Two protons and two neutrons in the 0g9/2 shell with pairing and a quadrupole force: bounds on the lowest I = 7, T = 0 level

Two protons and two neutrons occupy one j = 9/2 orbit, a finite basis of 20 states, as in the simplest model of ⁸⁴Mo on a ⁸⁰Zr core. In MeV,
H = −1.5 n₀ − 0.88 n₁ − 0.65 n₂ − 0.35 n₃ − 0.02 n₄ + 0.29 n₅ + 0.48 n₆ + 0.48 n₇ + 0.18 n₈ − 0.55 n₉,
where n_J counts the pairs of angular momentum J = 0, …, 9 (isospin 1 for even J, 0 for odd). The pair energies are those of a quadrupole–quadrupole attraction, rounded, with a further 0.5 MeV of attraction for J = 0. Bound E, the lowest of the four levels with total spin I = 7 and isospin T = 0.

Bounds are rounded outwards (lower ones down, upper ones up), and the certificate's collected terms down. Gaps and percentages come from the printed numbers.

⟨H⟩ depends only on the mean n_J ≥ 0, so minimizing it under any conditions that every state obeys bounds E from below. There are 4·3/2 = 6 pairs, so E ≥ 6·(−1.5) = −9. Written as a sum over pairs, T² fixes Y = n₀ + n₂ + n₄ + n₆ + n₈ at T(T + 1)/2 + 3·4·2/8 = 3. Likewise I² fixes X = 2 n₁ + 6 n₂ + 12 n₃ + 20 n₄ + 30 n₅ + 42 n₆ + 56 n₇ + 72 n₈ + 90 n₉ at I(I + 1) + 4·2·j(j + 1) = 56 + 198 = 254. These sum rules give −6.21, at n₀ = 3, n₁ = 2/11 and n₉ = 31/11.

The square of the rank-k multipole operator (k = 2, …, 9) can't be negative. Recoupled into pairs, it is G_k = 4 + 2 Σ R_k(J) n_J ≥ 0, with R_k(J) = −10(−1)^J{9/2 9/2 J; 9/2 9/2 k} (a 6j symbol). The isovector one (k ≥ 1) is G′_k = 12 + 2 (Σ_(J even) − 3 Σ_(J odd)) R_k(J) n_J ≥ 0. The SO(5) quasi-spin Casimir gives n₀ = [(4 − v)(22 − v)/4 + t(t + 1)]/10 at seniority v and reduced isospin t. State counting allows (v, t) = (4, 0), so n₀ = 0.

Of these 18 inequalities the minimum violates six. Each step imposes the violated one that raises the bound most. Only the closest runners-up are named.
1. Imposing n₀ ≤ 0 gives E ≥ −3.73, at n₁ = 17/44, n₂ = 3 and n₉ = 115/44. In its place, G′₁ (which was −6.8) would give −5.39, G₉ (which was −1.7) would give −5.50 and G₅ (which was −1.9) would give −5.60.
2. G′₁ = 12 − (198 n₀ − 570 n₁ + 174 n₂ − 450 n₃ + 118 n₄ − 234 n₅ + 30 n₆ + 78 n₇ − 90 n₈ + 486 n₉)/99 is −3.88 there. Imposing G′₁ ≥ 0 gives E ≥ −3.52, at n₁ = 29/44, n₂ = 29/11, n₈ = 4/11 and n₉ = 103/44.
Now all 18 hold. For a certificate, subtract the conditions with rounded multipliers, collect terms, and give all 6 pairs the lowest coefficient:
H ≥ H − 0.7745 (−n₀) − 0.05461 G′₁ − 0.5989 (Y − 3) − 0.01037 (X − 254)
≥ 3.775 − 1.216 n₀ − 1.216 n₁ − 1.216 n₂ − 0.723 n₃ − 0.762 n₄ − 0.151 n₅ − 0.538 n₆ − 0.058 n₇ − 1.216 n₈ − 1.216 n₉
≥ 3.775 − 6·1.216 ≥ −3.53. The unrounded certificate, which isn't printed, proves the stronger −3.52.
Leaving out one group at a time, the linear program falls to −4.94 without seniority and to −3.73 without the G′_k, and can spare the even-rank G_k or the odd-rank G_k.

Trial states in this sector bound E from above. The best I = 7, T = 0 vector in 68 determinants (50 ms), with n_J ≈ 0, 0.58, 1.11, 0.48, 0.36, 0.35, 0.09, 0.81, 1.43, 0.78, gives E ≤ −1.04. (A state of greatest G₂ does as well, to two decimals.) The best vector's excess of 2.49 MeV over −3.53 comes from the certificate's terms (multiplier times value in the unrounded state), led by 1.158·0.807 for n₇ (38%), 0.05461·12.8 for G′₁ (28%), 1.065·0.351 for n₅ (15%), 0.493·0.483 for n₃ (10%) and 0.454·0.363 for n₄ (7%).

For O of the form a†a†a† (T1) or a†a†a (T2), the three-body terms of O†O + OO† ≥ 0 cancel, which leaves 49 matrix conditions on the n_J, of size ≤ 10. Step 2 violates six, above all T2 at rank 11/2 and isospin 1/2. That one implies 16 n₀ + 90 n₁ − 11 n₂ + 150 n₃ + 9 n₄ + 91 n₅ + 20 n₆ + 48 n₇ + 42 n₈ − 36 n₉ ≥ 0, where step 2 has −39, and this cut alone gives −3.37. With all 49, a minimum (uncertified) has n_J ≈ 0, 0.50, 2.20, 0.31, 0.26, 0.05, 0.00, 0.05, 0.54, 2.08.
conditions | E ≥ | gap | time
sum rules | −6.21 | 492% | <1 ms
linear program | −3.52 | 236% | 2 ms
+ T1 | −3.52 | 236% | 20 ms
+ T2 | −2.99 | 186% | 60 ms
Gaps to the upper bound are shares of the 1.05 MeV of binding below 0.01, the mean energy of all T = 0 states. So −2.99 ≤ E ≤ −1.04 MeV, with the lower bound from the T2 row, whose own certificate isn't printed.

Nearby spins have these numbers of levels, two lower bounds and upper bound.
I | levels | linear program | + T1, T2 | E ≤
3 | 2 | −3.90 | −3.30 | −1.05
4 | 7 | −4.82 | −4.60 | −3.41
5 | 4 | −3.79 | −3.18 | −0.74
6 | 7 | −4.60 | −4.37 | −2.40
7 | 4 | −3.52 | −2.99 | −1.04
8 | 7 | −4.28 | −4.03 | −2.49
9 | 3 | −3.17 | −2.75 | −1.46
10 | 5 | −2.96 | −2.60 | −0.93
A further trial vector, of unrestricted spin, puts the lowest T = 0 level at or below −4.77. Run on all 15 possible spins, listed or not, the linear program leaves I = 0, 2 or 4 for it, the least bound among the rest being −4.60 at I = 6. Adding T1 and T2 proves that I = 0, the least bound among the rest being −4.73 at I = 2.